The two lowest S levels of three bosons on a centre of charge 18, by Lehmann's method

Three identical spinless bosons of unit mass and charge −1 move around a fixed charge Z = 18. In the continuum and in atomic units, H = Σᵢ(pᵢ²/2 − 18/rᵢ) + Σᵢ<ⱼ 1/rᵢⱼ. The sector S has L = 0 and even parity, with multiplets at E₁ ≤ E₂ ≤ …. Enclose E₁ and E₂.

Bounds and ranges are rounded outwards (lower ends down, upper ends up), with c and η rounded up. Gaps and the last table's ranges come from the printed numbers.

For a large nuclear charge Z, first-order perturbation theory gives:
order as Z → ∞ | configuration | energy | at Z = 18
1 | 1s³ | −(3/2)Z² + 1.8750Z | −452.25
2 | 1s²2s | −(9/8)Z² + 1.0886Z | −344.91
3 | 1s²3s | −(19/18)Z² + 0.8355Z | −326.96

Lehmann's method needs a proved count of the S levels below some ρ. Bazley's inequality 1/r₁₂ ≥ P(P r₁₂ P)⁻¹P gives solvable Hamiltonians below H, where P projects on pairs from a set of hydrogenic and compact Slater-type orbitals. All omitted orbitals of each l are lowered to the first of them (marked ≥) and feel no repulsion, so the lowest state that uses one is infinitely degenerate, and caps every bound.
orbitals | states | cap (core + omitted orbitals) | E₁ ≥ | E₂ ≥ | E₃ ≥
no repulsion | – | – | −486 | −364.5 | −342
1s–3s | 10 | S + ≥4s at −325.582 | −460.400 | −349.652 | −330.633
1s–3s + 5 compact | 59 | S + ≥4s at −323.409 | −454.175 | −346.442 | −328.200
1s–4s + 14 compact | 409 | S + ≥5s at −319.596 | −453.658 | −345.840 | −327.632
1s–6s + 25 compact | 1628 | S + ≥7s at −316.359 | −453.471 | −345.703 | −327.497

From above, 450 Gaussians exp(−Σ aᵢⱼ rᵢ·rⱼ), projected on S, give E₁ ≤ −453.0544274 and E₂ ≤ −345.500292. E₁ and E₂ are at least 100 apart; E₂ and E₃ are at least 18 apart. So exactly two levels lie below ρ = −327.497.

If (H − x)(H − ρ)/(H + c) is negative on a j-dimensional trial space, with H + c > 0, at least j levels lie between x and ρ. For normalized Ritz vectors ψᵢ with values Uᵢ, the inverse is needed only on Rᵢ = (H − Uᵢ)ψᵢ, and only from above (Goerisch). Split H into kinetic and potential energy, T + V. In this sector H ≥ −453.471, so a dilation gives 0.65T + V ≥ −453.471/0.65. Hence H + c ≥ 0.35(T + 40) for c = 712 ≥ 0.35 × 40 + 453.471/0.65. Heat kernels then give a matrix η ≥ ⟨Rᵢ,(T + 40)⁻¹Rⱼ⟩. As (ρ + c)/0.35 ≤ 1100, level i loses about 1100ηᵢᵢ/(ρ − Uᵢ) while that is well below the spacings. Otherwise a higher vector's loss can drag down the levels beneath it. The proved bounds solve the whole 2×2 problem, in ball arithmetic.
10 Gaussians (0.6 s):
  U₁ = −452.364, ‖R₁‖² = 36300, η₁₁ = 0.708, proved E₁ ≥ −458.49
  U₂ = −344.735, ‖R₂‖² = 27700, η₂₂ = 0.853, proved E₂ ≥ −392.1
30 Gaussians (2.2 s):
  U₁ = −453.029, ‖R₁‖² = 10200, loss ≈ 1100 × 0.0259/126 = 0.23, proved E₁ ≥ −453.256
  U₂ = −345.453, ‖R₂‖² = 8490, loss ≈ 1100 × 0.0491/18.0 = 3.0, proved E₂ ≥ −348.44
80 Gaussians (6.0 s):
  U₁ = −453.05369, ‖R₁‖² = 2620, loss ≈ 1100 × 7.96×10⁻⁴/126 = 0.0069, proved E₁ ≥ −453.06066
  U₂ = −345.4991, ‖R₂‖² = 2110, loss ≈ 1100 × 0.00122/18.0 = 0.075, proved E₂ ≥ −345.5736
200 Gaussians (25 s):
  U₁ = −453.054410, ‖R₁‖² = 303, loss ≈ 1100 × 2.77×10⁻⁵/126 = 2.4×10⁻⁴, proved E₁ ≥ −453.054652
  U₂ = −345.50026, ‖R₂‖² = 376, loss ≈ 1100 × 4.34×10⁻⁵/18.0 = 0.0027, proved E₂ ≥ −345.50292
450 Gaussians (100 s):
  U₁ = −453.0544274, ‖R₁‖² = 206, loss ≈ 1100 × 6.69×10⁻⁶/126 = 5.8×10⁻⁵, proved E₁ ≥ −453.0544860
  U₂ = −345.500292, ‖R₂‖² = 186, loss ≈ 1100 × 1.24×10⁻⁵/18.0 = 7.6×10⁻⁴, proved E₂ ≥ −345.501047

Lower bounds with 450 Gaussians, and gaps relative to binding energies of about 140 and 32.6:
method | E₁ | E₂
comparison Hamiltonian | −453.471 (0.30%) | −345.703 (0.62%)
Lehmann without the weight 1/(H + c) | −454.70 (1.2%) | −355.9 (32%)
one vector, ρ = the next comparison level | −453.0544927 (0.000047%) | −345.501047 (0.0023%)
one vector, ρ = the bound just proved for the level above | −453.0544926 (0.000047%) | −345.501047 (0.0023%)
both vectors together | −453.0544860 (0.000042%) | −345.501047 (0.0023%)
For E₁, moving ρ from −345.703 to −327.497 by including the higher vector narrows the gap by a factor of 1.1.

The S continuum starts at the lowest S level of two bosons, which a separate calculation puts in [−312.907223, −312.907181]. The best enclosures follow, with each binding energy also written as 128/ν². The last two columns are the trial states', and uncertified.
i | Eᵢ | Eᵢ − E₁ | binding | ν | ⟨Σrᵢ⟩ | repulsion
1 | [−453.0544860, −453.0544274] | 0 | [140.14720, 140.14731] | [0.95568022, 0.95568061] | 0.261 | 32.14
2 | [−345.501047, −345.500292] | [107.55338, 107.55420] | [32.59306, 32.59387] | [1.981695, 1.981721] | 0.538 | 18.41